Sums of squares for a spin-½ chain with YXY, XZ and ZX terms

Each site n ∈ ℤ has a spin ½, with Pauli matrices Xₙ, Yₙ, Zₙ, and

H = Σₙ [YₙXₙ₊₁Yₙ₊₂ + XₙZₙ₊₁ + ZₙXₙ₊₁].

Bound the ground-state energy per site, e, by writing H as a constant plus squares.

Bounds are rounded outwards (lower ones down, upper ones up), but values after ≈ are rounded to the nearest. Gaps come from the printed numbers.

Term by term, e ≥ −3. Anticommuting terms do better, with a term shared among its translates where that helps: (0.5X₁Z₂ + 0.5X₂Z₃)² = 0.5 and (0.5Z₁X₂ + Y₂X₃Y₄ + 0.5Z₂X₃)² = 1.5, so e ≥ −√0.5 − √1.5 ≥ −1.932.

A square A†A has a nonnegative mean, and a Pauli string's lies in [−1, 1]. Write ≃ for equality once summed over translates.
A = 5 + 3Z₁X₂ + 3Z₂X₃ + 3Y₂X₃Y₄ has A†A = 52 + 30Z₁X₂ + 30Z₂X₃ + 30Y₂X₃Y₄ ≃ 52 + 60Z₁X₂ + 30Y₁X₂Y₃.
B = 5 + 3X₂Z₃ + 3X₃Z₄ + 3Y₁X₂Y₃ has B†B = 52 + 30X₂Z₃ + 30X₃Z₄ + 30Y₁X₂Y₃ ≃ 52 + 60X₁Z₂ + 30Y₁X₂Y₃.
The summand of H is then ≃ (1/60) A†A + (1/60) B†B − 26/15, so e ≥ −26/15 ≈ −1.7333.

Matrix-product states of bond dimension χ give e ≤ −1.428 (χ = 2), −1.511 (χ = 4) and −1.519 (χ = 8 to 32). From its unrounded means, the best has ⟨A†A⟩ = 6.4 and ⟨B†B⟩ = 6.4. With their weights these contribute 0.107 + 0.107 = 0.214, which up to rounding is its excess over −26/15. The best product state found has −1.000, which puts the correlation energy at about 0.519. Gaps to −1.519 below are fractions of that.

A semidefinite program finds the best squares built from all strings, of limited length, in a window of sites, with leftover terms of H bounded by their size:

most factors | most sites spanned | window | strings | e ≥ | gap | time
1 | 1 | 4 | 13 | −3 | 285% | 0.02 s
1 | 1 | 12 | 37 | −3 | 285% | 0.03 s
2 | 2 | 4 | 40 | −1.675 | 30% | 0.04 s
2 | 2 | 10 | 112 | −1.615 | 18% | 0.4 s
2 | 3 | 6 | 100 | −1.590 | 14% | 0.2 s
3 | 3 | 4 | 112 | −1.648 | 25% | 0.2 s
3 | 3 | 6 | 208 | −1.552 | 6.4% | 3 s
2 | 3 | 10 | 184 | −1.571 | 10% | 3 s

So −1.552 ≤ e ≤ −1.519. The lower bound comes from the row (3, 3, 6), by a separate certificate that is not printed. The row (2, 3, 6) falls from −1.590 to −1.607 when the squares may not use Yₙ anywhere, −1.602 without YₙXₙ₊₁, −1.602 without XₙYₙ₊₁, −1.601 without Xₙ, −1.600 without ZₙZₙ₊₁, −1.599 without XₙXₙ₊₁, −1.598 without Zₙ and −1.596 without YₙYₙ₊₁. Other strings, which it uses no more than these, were not tested.

uncertified mean | best row's optimum | trial state
YₙXₙ₊₁Yₙ₊₂ | −0.463 | −0.387
XₙZₙ₊₁ | −0.544 | −0.566
ZₙXₙ₊₁ | −0.544 | −0.566